Josephson array at offset charge 1/2 on the square lattice: moment bootstrap

On the infinite square lattice, each site has a phase θ and an integer charge n = −i∂/∂θ. A site has 4 neighbours. With ν = n − 1/2 and θ_ij = θ_i − θ_j,
H = ½ Σ ν_i² − 0.2 Σ_⟨ij⟩ cos θ_ij.
Bound the ground-state energy per site, e.

Bounds and proved ranges are rounded outwards (lower ends down, upper ends up). Gaps come from the rounded bounds.

A first lower bound is an uncertainty relation. Let C + iS = 0.2 Σ_j exp i(θ − θ_j) around a site, so that C² + S² ≤ 0.64. For A = ν − i(0.6)S, A†A ≥ 0 reads ν² ≥ 0.6C − 0.36S². A site's energy is at least ½ν² − ½C ≥ 0.18C² − 0.2C − 0.1152, so e ≥ −0.171. Using instead ν² ≥ 1/4 and C ≤ 0.8 gives −0.275.

Trial states give the upper bounds −0.0177 from a mean-field product with ⟨n⟩ = 0.50 and |⟨exp iθ⟩| = 0.68; −0.0231 from a product of clusters of 4 sites.

The bootstrap works with the moments of a large periodic lattice's ground state, which stays a ground state when averaged over the space group, complex conjugation, the global phase and (θ, ν) → (−θ, −ν). Let 1 be a neighbour of site 0, with a prime for another such neighbour, and average over the choices. Products are Weyl-ordered. Then
e = ½⟨ν²⟩ − 0.4⟨cos(θ₀ − θ₁)⟩.
Minimizing this under constraints that the ground state obeys gives a lower bound. For any operators O, the matrix ⟨O†O′⟩ is positive (positivity), and ⟨[H, O]⟩ = 0 (stationarity). As no O can lower the energy, the matrix G(O, O′) = ½⟨O†[H, O′] + O′†[H, O]⟩ is positive too (stability). For example,
⟨[H, ν₀ exp i(θ₀ − θ₁)]⟩ = −0.1 − 0.3⟨cos(θ₁ − θ₁′)⟩ − ⟨ν₀ν₁ cos(θ₀ − θ₁)⟩ + ⟨ν₀² cos(θ₀ − θ₁)⟩ + 0.1⟨cos(2θ₀ − 2θ₁)⟩ + 0.3⟨cos(2θ₀ − θ₁ − θ₁′)⟩ = 0
G(ν, ν) = 0.4⟨cos(θ₀ − θ₁)⟩
G(exp(iθ), exp(iθ)) = 1/2
G(ν exp(iθ), ν exp(iθ)) = 1/8 + (3/2)⟨ν²⟩ + 0.4⟨cos(θ₀ − θ₁)⟩
G(exp(iθ), ν exp(iθ)) = 1/4 + ⟨ν²⟩

The first rung is positivity for the operators 1, ν₀, and ν_j and exp ±iθ_0j for the 4 neighbours j of site 0. Later rungs add stationarity and stability, which grow with the moments in use, and these groups of operators (not counting any that the first rung has):
phases (25 operators): exp iθ within three steps
far (32 operators): ν and exp iθ_ij on bonds with an end within one step
two-step (28 operators): exp iθ_ik for two-step paths ijk that contain site 0
doubles (44 operators): exp 2iθ_ij on bonds at site 0, and exp ±i(θ_ji + θ_jk) for paths ijk that contain site 0
kicks (26 operators): exp iθ_i times 1, ν_i, ν_j or exp iθ_ij on the same bonds
currents (16 operators): ν_i exp ±iθ_ij there
integers: ⟨O†N(N − 1)O′⟩ is positive for phase factors O, as N = n₀ or n₀ + n_j is a whole number
Each dual certificate is checked in interval arithmetic. Its residual is controlled by a priori bounds from ⟨ν²⟩ ≤ 1.1, which holds because e is at most the energy of n = 0.

Each row keeps the earlier constraints. Where there was a choice, the first column shows the gap that each candidate would leave, and the best was taken. Gaps to −0.0231 are relative to the best trial state's gain over the state n = 0, which is 1/8 + 0.0231 = 0.1481.
gap if added | added | moments | largest matrix | e ≥ | gap | seconds (other candidates excluded)
– | first rung | 10 | 14 | −0.1339 | 75% | 0.01
phases 75%, far 69%, two-step 60%, doubles 53%, kicks 44%, currents 44%, integers 68%, stationarity 75%, stability 75% | kicks | 29 | 26 | −0.0884 | 44% | 0.03
phases 40%, far 44%, two-step 43%, doubles 44%, currents 44%, integers 35%, stationarity 43%, stability 44% | integers | 53 | 26 | −0.0749 | 35% | 0.05
phases 29%, far 34%, two-step 34%, doubles 35%, currents 28%, stationarity 32%, stability 32% | currents | 55 | 30 | −0.0642 | 28% | 0.03
phases 20%, far 23%, two-step 21%, doubles 25%, stationarity 27%, stability 27% | phases | 81 | 46 | −0.0527 | 20% | 0.06
far 20%, two-step 19%, doubles 20%, stationarity 20%, stability 20% | two-step | 166 | 58 | −0.0506 | 19% | 0.1
far 18%, doubles 18%, stationarity 19%, stability 19% | doubles | 260 | 102 | −0.0502 | 18% | 0.3
far 18%, stationarity 18%, stability 18% | stability | 408 | 102 | −0.0497 | 18% | 0.7
far 17%, stationarity 18% | far | 513 | 134 | −0.0488 | 17% | 1
– | stationarity | 513 | 134 | −0.0486 | 17% | 1
The last rung has 50 stationarity equations. Its gap is 30% without integers, 20% without currents, 18% without two-step, 18% without doubles, 18% without far, 18% without stability and still 17% without any one of kicks, phases or stationarity.

Some optimal moments of the first and last rungs follow. They are uncertified, and quantities at an optimum use their unrounded values. Extremizing a moment on the last rung, with the energy held below the best trial state's, proves a range for it. A dash marks a first-rung moment that isn't in e.
moment | first rung | last rung | proved range
⟨ν²⟩ | 0.15 | 0.31 | 0.27 to 0.41
⟨cos(θ₀ − θ₁)⟩ | 0.52 | 0.51 | 0.40 to 0.57
⟨ν₀ν₁⟩ | – | −0.05 | −0.13 to 0.05
⟨cos(2θ₀ − 2θ₁)⟩ | – | 0.05 | −0.02 to 0.11
At the last optimum, G(exp(iθ), ν exp(iθ))² ≤ G(exp(iθ), exp(iθ)) G(ν exp(iθ), ν exp(iθ)) reads 0.561² ≤ 0.500 × 0.796. In all, −0.0486 ≤ e ≤ −0.0231.

With kicks, integers, currents, phases and two-step added, at other Josephson couplings:
factor | e ≥ | trial state's e | ⟨ν²⟩
1/4 | 0.0890 | 0.0961 | 0.249 to 0.288
1/2 | 0.047 | 0.062 | 0.249 to 0.346
2 | −0.285 | −0.234 | 0.28 to 0.74
4 | −0.836 | −0.782 | 0.42 to 1.04